Moment hierarchy for the spin-1/2 XYZ model on the J₁–J₂ face-centred cubic lattice, J = (1, −0.4), η = 0.5, Δ = 0.2

Spins 1/2 with Pauli matrices X, Y, Z sit on the infinite J₁–J₂ face-centred cubic lattice. Its 3D cell has one site (A), and A(1,0,0) is A shifted by (1,0,0) cells. Each cell's nine bonds form two symmetry classes:
class 1, J₁ = 1: A–A(1,0,0), A–A(0,1,0), A–A(0,0,1), A–A(1,−1,0), A–A(1,0,1), A–A(0,1,1) (first neighbours, making a connected net)
class 2, J₂ = −0.4: A–A(1,1,1), A–A(1,−1,1), A–A(1,−1,−1) (second neighbours, making separate nets)
H = Σ J (XᵢXⱼ + η YᵢYⱼ + Δ ZᵢZⱼ) counts each bond once, with η = 0.5 and Δ = 0.2. Bound the ground-state energy per site, e.

Bounds and proved ranges are rounded outwards (lower ends down, upper ends up). Gaps and percentages come from the printed numbers.

Let x₁, x₂ be the means of ⟨XX⟩ over each class, y₁, y₂ those of ⟨YY⟩ over each class and z₁, z₂ those of ⟨ZZ⟩ over each class. Then e = 6x₁ − 1.2 x₂ + 3y₁ − 0.6 y₂ + 1.2 z₁ − 0.24 z₂. One bond splits into blocks with ZZ = −1 and 1, with levels −1.7, 1.3, −0.3, 0.7 in class 1; −0.52, 0.68, −0.28, 0.12 in class 2. Term by term, e ≥ −6 × 1.7 − 3 × 0.52 = −11.7600.

Any state bounds e from above. These repeat a unit along the given cell vectors, perhaps with commuting or disjoint gates on top, so that interval arithmetic can evaluate them on the infinite lattice.
optimized unit | repeated by | e ≤
two unentangled spins | (1,0,0) (1,−1,1) (0,1,1) | −3.2 + 10⁻⁶
two spins with 18 commuting gates exp(−iθSᶻSᶻ), one a bond, in local axes | (1,0,0) (1,−1,1) (0,1,1) | −3.2906
one 16-site cluster | (3,0,1) (1,−2,1) (0,2,2) | −3.2460
one 16-site cluster joined by four 4-site gates | (3,−1,1) (1,1,3) (0,2,0) | −3.2695

The matrix ⟨P†Q⟩ over any list of operators is positive semidefinite in every state. A ground state averaged over symmetries keeps its energy, so entries can be equated under translations and 48 point operations, and many vanish or coincide by spin symmetries and time reversal. Optimizing over the remaining entries, or moments, is a semidefinite program, whose dual certificate is verified in interval arithmetic. The list is centred on A, with 1 included, and reach is the sum of an operator's sites' distances from the centre, in bonds. For example, with A, A(1,0,0), A(1,1,1), A(−1,0,0) as sites 0 to 3, the matrix's real part includes
P \ Q | X₀ | X₁ | X₂ | iZ₀Y₂ | iZ₀Y₃
X₀ | 1 | x₁ | x₂ | y₂ | y₁
X₁ | x₁ | 1 | x₁ | 0 | 0
X₂ | x₂ | x₁ | 1 | −z₂ | 0
iZ₀Y₂ | y₂ | 0 | −z₂ | 1 | ⟨Y₂Y₃⟩
iZ₀Y₃ | y₁ | 0 | 0 | ⟨Y₂Y₃⟩ | 1

rung | operators added (how many) | moments | e ≥ | relative gap to −3.2906 | seconds
1 | X, Y, Z to reach 1 (57); H's own bond strings to reach 1 (54) | 18 | −3.3830 | 2.8% | <0.1
2 | X, Y, Z to reach 2 (255); H's own bond strings to reach 2 (234) | 405 | −3.3830 | 2.8% | 1
3 | other Pauli strings on bonds to reach 2 (468) | 729 | −3.3128 | 0.67% | 3
4 | X, Y, Z to reach 3 (693) | 828 | −3.3069 | 0.50% | 10
Here and below, a list inherits the bound of any list that it contains, where that is higher than its own solve gave.

Starting from rung 3's −3.3128, each group of operators is either dropped or extended by one shell:
operators | e ≥ if dropped | next reach (how many) | moments | e ≥ if extended
X, Y, Z | −3.3830 | 3 (693) | 828 | −3.3069
H's own bond strings | −3.3128 | not run | – | –
other Pauli strings on bonds | −3.3830 | not run | – | –

Rung 4 raises the −11.7600 found by hand to −3.3069, with a separate certificate that isn't printed. So −3.3069 ≤ e ≤ −3.2906, which is 0.0906 to 0.1069 below the unentangled state's −3.2. Minimizing and maximizing a mean under rung 3 and e ≤ −3.2906 bounds it too.
symmetry-averaged mean | rung 4, uncertified | best trial state | proved range
x₁ | −0.324 | −0.326 | −0.331 to −0.310
x₂ | 0.959 | 0.970 | 0.902 to 0.987
y₁ | −0.052 | −0.042 | not run
y₂ | 0.027 | 0.019 | not run
z₁ | −0.037 | −0.031 | not run
z₂ | −0.012 | −0.010 | −0.054 to 0.032
XX on A–A(1,1,0) (2 steps) | −0.318 | not run | −0.329 to −0.284
XX on A–A(2,0,0) (2 steps) | 0.957 | not run | 0.884 to 0.987
XX on A–A(1,1,−1) (3 steps) | 0.957 | not run | 0.844 to 0.992
XX on A–A(2,1,0) (3 steps) | −0.320 | not run | not run

At other values of Δ, rung 3 and a state with commuting gates, its repeating unit and angles chosen afresh for each row, give these bounds, beside some of the rung's uncertified means:
Δ | e ≥ | e ≤ | relative gap | z₁ | z₂ | XX on A–A(1,1,0)
−0.4 | −3.2895 | −3.2720 | 0.53% | 0.02 | −0.04 | −0.32
−0.2 | −3.2718 | −3.2576 | 0.44% | −0.004 | −0.03 | −0.32
0 | −3.2806 | −3.2646 | 0.49% | −0.02 | −0.03 | −0.32
0.4 | −3.3690 | −3.3341 | 1.0% | −0.06 | 0.01 | −0.31
0.6 | −3.4525 | −3.3941 | 1.7% | −0.08 | 0.03 | −0.30
1 | −3.7948 | −3.5611 | 6.6% | −0.20 | 0.47 | −0.14